Two-sided bounds on the three lowest M = 1 levels of charges −1, −1, +4 with masses 1.2, 1, ∞ in a plane

Particles 1, 2 and 3 have charges −1, −1, +4 and masses 1.2, 1, ∞, and move in a continuous plane, with 1/r potentials. With ħ = 1,
H = p₁²/2.4 + p₂²/2 − 4/r₁ − 4/r₂ + 1/r₁₂,
where r₁ and r₂ are measured from particle 3.
The M = 1 sector has angular momentum 1. Its continuum starts at E∞ = −38.4, the 1s energy of the pair (1, 3). Enclose its lowest levels E₁ ≤ E₂ ≤ E₃, relative to the binding energies Bₖ = E∞ − Eₖ.

Bounds and the final ranges are rounded outwards (lower ends down, upper ends up). Gaps, shortfalls and percentages in the text come from the printed numbers.

Dropping the repulsion. Removing the positive term 1/r₁₂ lowers every level and leaves the hydrogenic energies −9.6/(n₁ − ½)² − 8/(n₂ − ½)², of which those with both particles above 1s lie in the continuum. So E₁ ≥ −41.956 (1s2p), E₂ ≥ −39.680 (1s3p), E₃ ≥ −39.054 (1s4p) and E₄ ≥ −38.796 (1s5p). Particle 1's orbital is named first. The radial functions begin 1s ∝ exp(−9.6r₁), 2p ∝ r₂ exp(−(8/3)r₂), 3p ∝ r₂(1 − 1.07r₂) exp(−1.6r₂), 4p ∝ r₂(1 − 1.52r₂ + 0.435r₂²) exp(−(8/7)r₂) and 5p ∝ r₂(1 − (16/9)r₂ + 0.790r₂² − 0.0936r₂³) exp(−(8/9)r₂).

Bazley's projection. Part of the repulsion can be put back: summed over the lowest j of these states, Cauchy–Schwarz gives 1/r₁₂ ≥ Σ |m⟩(D⁻¹)ₘₙ⟨n| with Dₘₙ = ⟨m|r₁₂|n⟩. For 1s2p, 1s3p, 1s4p and 1s5p,
D ≈ [0.757, −0.275, −0.118, −0.0716; −0.275, 2.25, −0.683, −0.285; −0.118, −0.683, 4.50, −1.25; −0.0716, −0.285, −1.25, 7.50],
D⁻¹ ≈ [1.41, 0.200, 0.0766, 0.0338; 0.200, 0.501, 0.0914, 0.0362; 0.0766, 0.0914, 0.251, 0.0460; 0.0338, 0.0362, 0.0460, 0.143],
whose diagonal keeps 77%, 77%, 76% and 72% of their mean repulsions 1.83, 0.650, 0.330 and 0.199. Adding such a matrix, unrounded, to the j energies and diagonalizing gives the bounds below, for some of the j tried. States left out keep their energies, and are named in brackets where they set a bound.
j | up to | E₁ ≥ | E₂ ≥ | E₃ ≥ | E₄ ≥
1 | 1s2p | −40.636 | −39.680 (1s3p) | −39.054 (1s4p) | −38.796 (1s5p)
2 | 1s3p | −40.595 | −39.195 | −39.054 (1s4p) | −38.796 (1s5p)
3 | 1s4p | −40.584 | −39.184 | −38.796 (1s5p) | −38.795
4 | 1s5p | −40.580 | −39.180 | −38.795 | −38.665 (1s6p)
5 | 1s6p | −40.577 | −39.178 | −38.794 | −38.636
9 | 1s10p | −40.574 | −39.176 | −38.792 | −38.635

Temple and Lehmann. Take the bound on E₄ as ρ = −38.635. No level lies between E₃ and ρ, so (H − E₃)(H + 38.635) ≥ 0. Any ψ with ⟨H⟩ < −38.635 and variance σ² then gives E₃ ≥ ⟨H⟩ − σ²/(−38.635 − ⟨H⟩). Temple's bound uses the third Rayleigh–Ritz function, and Lehmann's the function that maximizes the right-hand side, among
ψ = [w₂P(Ω) + w₁P(Ω − 2)] exp(−9.6r₁ − 0.66r₂) + [w₁P(Ω − 1) + w₂P(Ω − 2)] exp(−0.79r₁ − 8r₂) + [w₂P(Ω − 2) + w₁P(Ω − 3)] exp(−11r₁ − 11r₂),
where wⱼ = xⱼ + iyⱼ, and each P(n) is a polynomial of degree n in r₁, r₂, r₁₂ (absent for n < 0). In a plane 1/r isn't square-integrable, so ‖Hψ‖ is finite only if the poles cancel. P is therefore restricted so that each term has the logarithmic slopes −9.6 in r₁, −8 in r₂ and 12/11 in r₁₂ at every contact where it doesn't vanish. The first that qualifies is, to three digits,
w₂(1 + 1.09r₁₂) exp(−9.6r₁ − 0.66r₂).
For φ = w₂ exp(−9.6r₁ − 0.66r₂), with θᵢ the angle at particle i,
Hφ/φ ≈ −38.6178 − 3.01/r₂ + 1/r₁₂,
[H, r₁₂]φ/φ ≈ −1.92/r₁₂ + 8 cos θ₁ + 0.66 cos θ₂ + w₁/(w₂r₁₂),
so a factor 1 + 1.09r₁₂ cancels φ's pole at r₁₂ = 0. The table gives the Ritz upper bound, that function's variance, the two lower bounds, and the gap from Lehmann to Ritz.
Ω | terms | Ritz | σ² | Temple | Lehmann | gap/B₃ | seconds
2 | 6 | −37.84 | 106 | – | – | – | 0.5
3 | 18 | −38.6948 | 3.90 | −104 | −38.81 | 0.32 | 0.7
4 | 51 | −38.7353 | 3.80 | −77 | −38.798 | 0.17 | 2
5 | 111 | −38.7535 | 2.16 | −57 | −38.794 | 0.11 | 3
6 | 203 | −38.7615 | 0.908 | −46.0 | −38.793 | 0.087 | 6
Up to Ω = 2 the Ritz value exceeds −38.635, so no lower bound is given. Interval arithmetic certifies −38.793 ≤ E₃ ≤ −38.7615, and the upper bound gives the scale B₃ ≈ 0.3615.

Uncertified moments of three trial functions for E₃:
function | Ritz, Ω = 3 | Lehmann, Ω = 3 | Ritz, Ω = 6
⟨r₁⟩ | 0.1043 | 0.1042 | 0.1042
⟨r₂⟩ | 8.583 | 9.226 | 6.115
⟨r₁₂⟩ | 8.585 | 9.227 | 6.116
⟨1/r₁₂⟩ | 0.1582 | 0.1160 | 0.2393

Level 2. The lower bound on E₃ now serves as ρ = −38.793, with
ψ = [w₂P(Ω) + w₁P(Ω − 2)] exp(−9.6r₁ − 0.92r₂) + [w₁P(Ω − 1) + w₂P(Ω − 2)] exp(−1.1r₁ − 8r₂) + [w₂P(Ω − 2) + w₁P(Ω − 3)] exp(−11r₁ − 11r₂). Its first term has Hφ/φ ≈ −38.8232 − 2.62/r₂ + 1/r₁₂.
Ω | terms | Ritz | σ² | Temple | Lehmann | gap/B₂ | seconds
2 | 6 | −38.95 | 2.99 | −58 | −39.41 | 0.64 | 0.4
3 | 18 | −39.04 | 5.62 | −62 | −39.20 | 0.22 | 0.6
4 | 51 | −39.091 | 3.38 | −51 | −39.188 | 0.14 | 1
5 | 111 | −39.108 | 1.37 | −43.5 | −39.184 | 0.11 | 3
6 | 203 | −39.114 | 0.381 | −40.4 | −39.171 | 0.080 | 5
At Ω = 3, by the unrounded values, Lehmann gives up about 0.15 in ⟨H⟩ to cut σ² from 5.62 to 0.0305. So −39.171 ≤ E₂ ≤ −39.114, and the upper bound gives the scale B₂ ≈ 0.714.

Where the slack in E₂ is. By quadrature, each range of the larger distance holds these shares of the Ritz function's probability and variance:
max(r₁, r₂) | probability at Ω = 5 | σ² at Ω = 3 | σ² at Ω = 5
below 0.03 | < 0.1% | < 0.1% | 0.9%
0.03 to 0.3 | 0.7% | 2.6% | 15.8%
0.3 to 3 | 48.5% | 83.3% | 74.9%
3 to 8 | 50.7% | 12.7% | 6.2%
above 8 | 0.1% | 1.4% | 2.2%

Level 1. The lower bound on E₂, rounded down, now serves as ρ = −39.18, with
ψ = [w₂P(Ω) + w₁P(Ω − 2)] exp(−9.6r₁ − 3.4r₂) + [w₁P(Ω − 1) + w₂P(Ω − 2)] exp(−4.1r₁ − 8r₂) + [w₂P(Ω − 2) + w₁P(Ω − 3)] exp(−11r₁ − 11r₂). Its first term has Hφ/φ ≈ −44.18 + 1.1/r₂ + 1/r₁₂.
Ω | terms | Ritz | σ² | Temple | Lehmann | gap/B₁ | seconds
1 | 1 | −39.9 | 14.9 | −61 | −61 | 11 | 0.04
2 | 6 | −40.3 | 1.68 | −41.8 | −41.4 | 0.56 | 0.1
3 | 18 | −40.37 | 0.412 | −40.72 | −40.63 | 0.13 | 0.2
4 | 51 | −40.379 | 0.0729 | −40.440 | −40.422 | 0.022 | 0.5
5 | 111 | −40.3794 | 0.0227 | −40.399 | −40.395 | 0.0079 | 1
6 | 203 | −40.3795 | 0.00996 | −40.3879 | −40.3865 | 0.0035 | 2
So −40.3865 ≤ E₁ ≤ −40.3795, and the upper bound gives the scale B₁ ≈ 1.980.

Lehmann's bound on E₁ at Ω = 5, with other proved values of ρ, each rounded down, and its shortfall from the upper bound −40.3795:
level that ρ bounds, and how | ρ | E₁ ≥ | shortfall/B₁
E₂, no repulsion | −39.68 | −40.406 | 0.013
E₂, as above | −39.18 | −40.395 | 0.0078
Lehmann's method can also skip a level. Bazley gives E₃ ≥ −38.8, and if (H − E)(H + 38.8) is negative on a two-dimensional space, then two levels lie in between, so E₁ > E. At Ω = 5 that gives E₁ ≥ −40.392, and cuts the shortfall from 0.0078 to 0.0063 B₁.
Taking E∞ for ρ, as if no level lay between, would return −39.2, which exceeds the upper bound and is false.

What follows. Far out, particle 2 feels −3/r, so B = 4.5/ν² defines an effective quantum number ν. For E₃ Lehmann's bound is not the best one, and the better one is used for Bₖ. The last 3 columns show how far each lower bound falls short of the best upper one, divided by that level's scale.
k | Bₖ | ν | no repulsion | Bazley | Lehmann
1 | 1.9795 to 1.9865 | 1.505 to 1.508 | 0.80 | 0.098 | 0.0035
2 | 0.714 to 0.771 | 2.41 to 2.52 | 0.79 | 0.087 | 0.080
3 | 0.3615 to 0.3920 | 3.3 to 3.6 | 0.81 | 0.084 | 0.087